Cluster expansion of a lattice gas on the stacked triangular lattice: how to share the energy among clusters

The infinite stacked triangular lattice consists of the integer points (x, y, z), with metric R² = x² + xy + y² + 2z². Each site has an occupation n = 0 or 1, and H = Σ V nᵢnⱼ + Σ W nᵢnⱼnₖ − Σ μ nᵢ, counting each pair once, with couplings labelled by symmetry class. W₁ acts on every image of the equilateral triangle (0,0,0), (1,0,0), (0,1,0) (2 per site). W₂ acts on every image of the triangle (0,0,0), (1,0,0), (1,1,0) (6 per site).

class | R² | example | pairs per site
1 | 1 | (0,0,0) to (1,0,0) | 3
2 | 2 | (0,0,0) to (0,0,1) | 1
3′ | 3 | (0,0,0) to (1,1,0), Δz = 0 | 3

Bound the ground-state energy per site, E₀, for (V₁, V₂, V₃′, W₁, W₂, μ) = (5, 3, 3, 3, −1, 22), (8, 2, 1, −2, 1, 44) and (5, 2, 1, 1, −1, 27).

With spatial averages θ = ⟨n⟩, P = ⟨nᵢnⱼ⟩ and T = ⟨nᵢnⱼnₖ⟩, the energy per site is E = 3V₁P₁ + V₂P₂ + 3V₃′P₃′ + 2W₁T₁ + 6W₂T₂ − μθ. If a cluster's energy ε averages to E over its symmetry images, then E₀ ≥ min ε. Equal shares divide each coefficient by the number of such terms in the cluster. Optimized shares, from a linear program, move weight between terms that are congruent under the lattice's symmetries. Consistent marginals also allow differences of congruent products that are not in H, which average to zero too. Every bound is checked exactly on all states. The clusters need not be nested, and a site's letter also stands for its value.

sites | cluster | terms in θ, P₁, P₂, P₃′, T₁, T₂ | states up to symmetry
5 | a (0,0,0), b (1,0,0), c (0,1,0), d (1,1,0), e (1,0,1) | 5, 5, 1, 1, 2, 2 | 24
8 | a (0,0,0), b (1,0,0), c (0,1,0), d (1,1,0), e (0,0,1), f (1,0,1), g (0,1,1), k (1,1,1) | 8, 10, 4, 2, 4, 4 | 58
10 | a (0,0,0), b (1,0,0), c (2,0,0), d (0,1,0), e (1,1,0), f (0,0,1), g (1,0,1), k (2,0,1), l (0,1,1), m (1,1,1) | 10, 14, 5, 4, 6, 8 | 288
14 | a (1,0,0), b (2,0,0), c (0,1,0), d (1,1,0), e (2,1,0), f (0,2,0), g (1,2,0), k (1,0,1), l (2,0,1), m (0,1,1), o (1,1,1), p (2,1,1), r (0,2,1), s (1,2,1) | 14, 24, 7, 12, 12, 24 | 904

The 5-site cluster can be checked by hand. The table below lists its states up to symmetry, with their sums of the terms in θ, P₁, P₂, P₃′, T₁, T₂, and their energies.
For (5, 3, 3, 3, −1, 22), equal shares for (θ, P₁, P₂, P₃′, T₁, T₂) are (−22/5, 3, 3, 9, 3, −3), which gives ε₁ ≥ −51/5. Adding (22/5)e − (101/35)(a + d) + (48/35)b + (7/5)(ac + cd) + (1/35)(ab + bd) − (20/7)bc, which averages to 0, gives ε₁′ ≥ −51/7.
For (8, 2, 1, −2, 1, 44), equal shares are (−44/5, 24/5, 2, 3, −2, 3), which gives ε₂ ≥ −117/5. Adding (34/5)e − (27/35)(a + d) − (24/35)c − (32/7)b − (66/35)(ac + cd) + (132/35)bc + (23/35)acd − (23/35)abd, which averages to 0, gives ε₂′ ≥ −127/7.
For (5, 2, 1, 1, −1, 27), equal shares are (−27/5, 3, 2, 3, 1, −3), which gives ε₃ ≥ −78/5. Adding (17/5)e − (19/15)c − (32/15)b + (17/30)(ac + cd) − (17/15)bc, which averages to 0, gives ε₃′ ≥ −37/3.

abcde | sums of its terms | 5ε₁ | 35ε₁′ | 5ε₂ | 35ε₂′ | 5ε₃ | 30ε₃′
00000 | 0, 0, 0, 0, 0, 0 | 0 | 0 | 0 | 0 | 0 | 0
00001 | 1, 0, 0, 0, 0, 0 | −22 | 0 | −44 | −70 | −27 | −60
00010 | 1, 0, 0, 0, 0, 0 | −22 | −255 | −44 | −335 | −27 | −162
00011 | 2, 0, 0, 0, 0, 0 | −44 | −255 | −88 | −405 | −54 | −222
00100 | 1, 0, 0, 0, 0, 0 | −22 | −154 | −44 | −332 | −27 | −200
00101 | 2, 0, 0, 0, 0, 0 | −44 | −154 | −88 | −402 | −54 | −260
00110 | 2, 1, 0, 0, 0, 0 | −29 | −255 | −64 | −565 | −39 | −255
00111 | 3, 1, 0, 0, 0, 0 | −51 | −255 | −108 | −635 | −66 | −315
01000 | 1, 0, 0, 0, 0, 0 | −22 | −106 | −44 | −468 | −27 | −226
01001 | 2, 0, 1, 0, 0, 0 | −29 | −1 | −78 | −468 | −44 | −226
01010 | 2, 1, 0, 0, 0, 0 | −29 | −255 | −64 | −635 | −39 | −298
01011 | 3, 1, 1, 0, 0, 0 | −36 | −150 | −98 | −635 | −56 | −298
01100 | 2, 1, 0, 0, 0, 0 | −29 | −255 | −64 | −500 | −39 | −370
01101 | 3, 1, 1, 0, 0, 0 | −36 | −150 | −98 | −500 | −56 | −370
01110 | 3, 3, 0, 0, 1, 0 | −6 | −145 | −70 | −635 | −31 | −305
01111 | 4, 3, 1, 0, 1, 0 | −13 | −40 | −104 | −635 | −48 | −305
10010 | 2, 0, 0, 1, 0, 0 | 1 | −195 | −73 | −565 | −39 | −234
10011 | 3, 0, 0, 1, 0, 0 | −21 | −195 | −117 | −635 | −66 | −294
10110 | 3, 2, 0, 1, 0, 1 | −6 | −146 | −54 | −565 | −51 | −310
10111 | 4, 2, 0, 1, 0, 1 | −28 | −146 | −98 | −635 | −78 | −370
11010 | 3, 2, 0, 1, 0, 1 | −6 | −194 | −54 | −615 | −51 | −370
11011 | 4, 2, 1, 1, 0, 1 | −13 | −89 | −88 | −615 | −68 | −370
11110 | 4, 5, 0, 1, 2, 2 | 32 | 70 | −31 | −455 | −38 | −330
11111 | 5, 5, 1, 1, 2, 2 | 25 | 175 | −65 | −455 | −55 | −330

For (5, 3, 3, 3, −1, 22), take particles only where y + z ≡ 0 mod 2 (2-site cell, space group Immm). Its moments (θ, P₁, P₂, P₃′, T₁, T₂) are (1/2, 1/6, 0, 1/6, 0, 0), so E₀ ≤ −7. The table gives a lowest state of each cluster under equal shares, and its lower bounds. Gaps, in brackets, are relative to the ordering energy (a uniformly random configuration’s energy minus this one’s), −17/4 + 7 = 11/4. An entry “same” repeats the bound to its left.

sites | lowest state | equal | optimized | marginals
5 | 00111 | −51/5 (116%) | −51/7 (10%) | same
8 | 00111100 | −8 (36%) | −51/7 (10%) | −7
10 | 0001111100 | −109/14 (29%) | −51/7 (10%) | −7
14 | 00111001100011 | −7 | same | same

So E₀ = −7. On 5 sites equal shares pick 00111, which, averaged over the cluster's symmetries, gives ⟨a⟩ = 1/2 but ⟨e⟩ = 1, although these are congruent. On 8 sites optimized shares still allow 00010110 (2/7), 00011010 (2/7) and 00111100 (3/7), which give ⟨abg⟩ = 3/28 but ⟨afg⟩ = 1/14.

For (8, 2, 1, −2, 1, 44), take vacancies only at (0,0,0), with periods (1,0,1), (1,0,−1), (0,2,0) (4-site cell, space group Fmmm). Its moments are (3/4, 1/2, 1/2, 1/2, 1/4, 1/4), so E₀ ≤ −18. Gaps, in brackets, are relative to the ordering energy, −29/2 + 18 = 7/2.

sites | lowest state | equal | optimized | marginals
5 | 10011 | −117/5 (154%) | −127/7 (4.1%) | same
8 | 01111110 | −98/5 (46%) | −127/7 (4.1%) | −163/9 (3.2%)
10 | 1010110110 | −1447/70 (76%) | −127/7 (4.1%) | −163/9 (3.2%)
14 | 01101101010101 | −137/7 (45%) | −18 | same

So E₀ = −18. On 5 sites equal shares pick 10011, which gives ⟨b⟩ = 0 but ⟨e⟩ = 1. On 8 sites optimized shares still allow 00111100 (4/7), 01111001 (2/7) and 01111110 (1/7), which give ⟨abfg⟩ = 1/14 but ⟨abeg⟩ = 0.

For (5, 2, 1, 1, −1, 27), take vacancies only where x − y − z ≡ 0 mod 3 (3-site cell, space group R-3m). Its moments are (2/3, 1/3, 1/3, 2/3, 0, 1/3), so E₀ ≤ −37/3. Gaps, in brackets, are relative to the ordering energy, −9 + 37/3 = 10/3. Consistent marginals gain nothing over optimized shares on these clusters.

sites | lowest state | equal | optimized
5 | 10111 | −78/5 (98%) | −37/3
8 | 10111101 | −53/4 (28%) | −37/3
10 | 1011110111 | −95/7 (37%) | −37/3
14 | 11101111110111 | −195/14 (48%) | −37/3

So E₀ = −37/3.

The linear programs for the two largest clusters took 0.1 s on 10 sites and 0.4 s on 14 sites.